Blume–Capel model on the body-centred tetragonal lattice, with J₁, J₂, h and D

The infinite body-centred tetragonal lattice consists of the integer points (x, y, z) with all three coordinates even or all odd, with metric R² = x² + y² + 3z². Each site has a spin S = 0 or ±1, and H = Σ J SᵢSⱼ + Σ D Sᵢ² − Σ h Sᵢ, counting each pair once, with couplings labelled by symmetry class.

class | R² | example | pairs per site
1 | 4 | (0,0,0) to (2,0,0) | 2
2 | 5 | (0,0,0) to (1,1,1) | 4

Bound the ground-state energy per site, E₀, for (J₁, J₂, h, D) = (3, −1, 2, 3), (20, 15, 54, 48), (3, 2, 21, −1) and (5, 3, 44, 5).

With spatial averages M = ⟨S⟩, Q = ⟨S²⟩ and C = ⟨SᵢSⱼ⟩, the energy per site is E = 2J₁C₁ + 4J₂C₂ − hM + DQ. An inequality that holds in every state of a small cluster can be averaged over all the cluster's symmetry images. That makes it a linear constraint on these moments in any configuration, periodic or not. Below, a, b, c, … are the values on a cluster's sites, in order, and brackets give the classes of their pairs. Each step adds a constraint that the last optimum violates, and minimizes E again. The steps were picked from a wider search, with the final certificate known.

For (3, −1, 2, 3), E = −2M + 3Q + 6C₁ − 4C₂. Term by term, E ≥ −12 at the moments (M, Q, C₁, C₂) = (1, 0, −1, 1).
On the site a (0,0,0), the integer N = a has ⟨N⟩ = M and ⟨N²⟩ = Q, so N(N−1) ≥ 0 gives L₁ = −M + Q ≥ 0. It was −1 at the last optimum; now linear programming gives E ≥ −10 at (0, 0, −1, 1).
On (0,0,0), (2,0,0) [in class 1], (a+b)(a+b−1) ≥ 0 gives L₂ = −M + Q + C₁ ≥ 0. It was −1; now E ≥ −8 at (−1, 0, −1, 1).
On the sites of L₂, (a+b)(a+b+1) ≥ 0 gives L₃ = M + Q + C₁ ≥ 0. It was −2; now E ≥ −7 at (0, 1, −1, 1).
On the triangle a (0,0,0), b (2,0,0), c (1,1,1) [ab in class 1; ac, bc in 2], (2a+2b−c)(2a+2b−c−1) ≥ 0 gives L₄ = −3M + 9Q + 8C₁ − 8C₂ ≥ 0. It was −7; now E ≥ −7/2 at (0, 1, −1, 1/8).
On the sites of L₄, (3a+3b−c)(3a+3b−c−1) ≥ 0 gives L₅ = −5M + 19Q + 18C₁ − 12C₂ ≥ 0. It was −1/2; now E ≥ −37/11 at (1/11, 1, −10/11, 2/11).
On the sites of L₂, −a − b + ab ≥ −1 in all 3² states, so L₆ = 1 − 2M + C₁ ≥ 0. It was −1/11; now E ≥ −77/23 at (1/23, 1, −21/23, 9/46).
On the sites of L₄, a² + b² + 2ab − ac − bc ≥ 0 in all 3³ states, so L₇ = Q + C₁ − C₂ ≥ 0. It was −5/46; now E ≥ −3 at (0, 1, −1, 0).
The certificate is E + 3 = L₆ + 4L₇ + (1 − Q) + (1 + C₁), in which no term is negative. From above, a search of periodic cells suggests S = −1 where x − y ≡ 0 mod 4; otherwise S = +1 (2-site cell). Per cell SᵢSⱼ sums to −4 over 4 and 0 over 8 pairs, which matches the optimum, so E₀ = −3.
Relative to the ordering energy (a uniformly random configuration’s energy minus this one’s), 2 + 3 = 5, the gap went 180%, 140%, 100%, 80%, 10%, 7.3%, 7.0%, 0, and dropping one constraint reopens it to 7.0% (L₇). Dropping just L₆ costs nothing. For general couplings the multipliers are h/2 on L₆, −4J₂ on L₇, −4J₂ − D on (1 − Q) and (4J₁ + 8J₂ − h)/2 on (1 + C₁). Varying D alone, the proof holds for D ≤ 4.

For (20, 15, 54, 48), E = −54M + 48Q + 40C₁ + 60C₂. With L₁ to L₇, E ≥ −63 at (1/2, 1/2, 0, −1).
On (0,0,0), (1,1,1) [in class 2], (a+b)(a+b−1) ≥ 0 gives L₈ = −M + Q + C₂ ≥ 0. It was −1; now E ≥ −52 at (0, 1, −1, −1).
On the tetrahedron a (0,0,0), b (2,0,0), c (1,−1,1), d (1,1,1) [ab, cd in 1; ac, ad, bc, bd in 2], N = a+b+c+d has ⟨N⟩ = 4M and ⟨N²⟩ = 4Q + 4C₁ + 8C₂, so N(N−1) ≥ 0 gives L₉ = −M + Q + C₁ + 2C₂ ≥ 0. It was −2; now E ≥ −3 at (1/2, 1/2, 0, 0).
On the sites of L₉, N = a+b+c+d has ⟨N⟩ = 4M and ⟨N²⟩ = 4Q + 4C₁ + 8C₂, so (N−1)(N−2) ≥ 0 gives L₁₀ = 1 − 6M + 2Q + 2C₁ + 4C₂ ≥ 0. It was −1; now E ≥ −3/2 at (1/4, 1/4, 0, 0).
The certificate is E + 3/2 = 8L₁ + 10L₂ + 27L₉ + (3/2)L₁₀. Take S = +1 where x + y + z ≡ 0 mod 4; otherwise S = 0 (4-site cell). Per cell SᵢSⱼ sums to 0 over 8 and 0 over 16 pairs, which matches the optimum, so E₀ = −3/2.
Relative to the ordering energy, 32 + 3/2 = 67/2, the gap went 184%, 151%, 4.5%, 0, and dropping one constraint reopens it to 3.7% (L₂), 54% (L₉) or 4.5% (L₁₀). Dropping just L₁ costs nothing. The simpler choice of S = −1 where x − y ≡ 0 mod 4; otherwise S = +1 (2-site cell) has moments (0, 1, −1, 0), so the certificate's nonzero terms are L₁ = 1 and L₁₀ = 1, and it lies 8·1 + (3/2)·1 = 19/2 above the lower bound.

For (3, 2, 21, −1), E = −21M − Q + 6C₁ + 8C₂. With L₁ to L₁₀, E ≥ −14 at (1, 1, 1, 1/4).
On the sites of L₈, (a+b−1)(a+b−2) ≥ 0 gives L₁₁ = 1 − 3M + Q + C₂ ≥ 0. It was −3/4; now E ≥ −25/2 at (7/10, 1, 2/5, 1/10).
On the sites of L₈, −a − b + ab ≥ −1 in all 3² states, so L₁₂ = 1 − 2M + C₂ ≥ 0. It was −3/10; now E ≥ −23/2 at (1/2, 1, 0, 0).
The certificate is E + 23/2 = (11/3)L₆ + (7/6)L₁₀ + (10/3)L₁₂ + (10/3)(1 − Q). Take S = −1 where x + y + z ≡ 0 mod 4; otherwise S = +1 (4-site cell). Per cell SᵢSⱼ sums to 0 over 8 and 0 over 16 pairs, which matches the optimum, so E₀ = −23/2.
Relative to the ordering energy, −2/3 + 23/2 = 65/6, the gap went 23%, 9.2%, 0, and dropping one constraint reopens it to 25% (L₆), 6.5% (L₁₀) or 9.2% (L₁₂). As M = 1/2 − (1/3)L₆ + (1/6)L₁₀ − (2/3)L₁₂ + (1/3)(1 − Q), any configuration within ε of E₀ has 1/2 − (1/5)ε ≤ M ≤ 1/2 + (1/7)ε.

For (5, 3, 44, 5), E = −44M + 5Q + 10C₁ + 12C₂. With L₁ to L₁₂, E ≥ −151/8 at (5/8, 5/8, 1/4, 1/4).
On the sites of L₉, N = a+b+c+d has ⟨N⟩ = 4M and ⟨N²⟩ = 4Q + 4C₁ + 8C₂, so (N−2)(N−3) ≥ 0 gives L₁₃ = 3 − 10M + 2Q + 2C₁ + 4C₂ ≥ 0. It was −1/2; now E ≥ −73/4 at (3/4, 3/4, 1/2, 1/2).
The certificate is E + 73/4 = (5/2)L₁ + (15/2)L₆ + 7L₁₂ + (5/4)L₁₃. Take S = 0 where x + y + z ≡ 0 mod 4; otherwise S = +1 (4-site cell). Per cell SᵢSⱼ sums to 4 over 8 and 8 over 16 pairs, which matches the optimum, so E₀ = −73/4.
Relative to the ordering energy, 10/3 + 73/4 = 259/12, the gap went 2.9%, 0, and dropping one constraint reopens it to 19% (L₆), 3.5% (L₁₂) or 2.9% (L₁₃). Dropping just L₁ costs nothing. For general couplings the multipliers are (h + D − 4J₁ − 8J₂)/2 on L₁, (h − 8J₂ − D)/2 on L₆, h − 4J₁ − 4J₂ − D on L₁₂ and (4J₁ + 8J₂ − h + D)/4 on L₁₃. Varying D alone, the proof holds for 0 ≤ D ≤ 12. Below 0 the structure is beaten by S = +1 everywhere, with moments (1, 1, 1, 1). Above 12 it is beaten by S = +1 where x − y ≡ 0 mod 4; otherwise S = 0 (2-site cell), with moments (1/2, 1/2, 0, 1/4).

The searches whose results were kept took 0.4 s.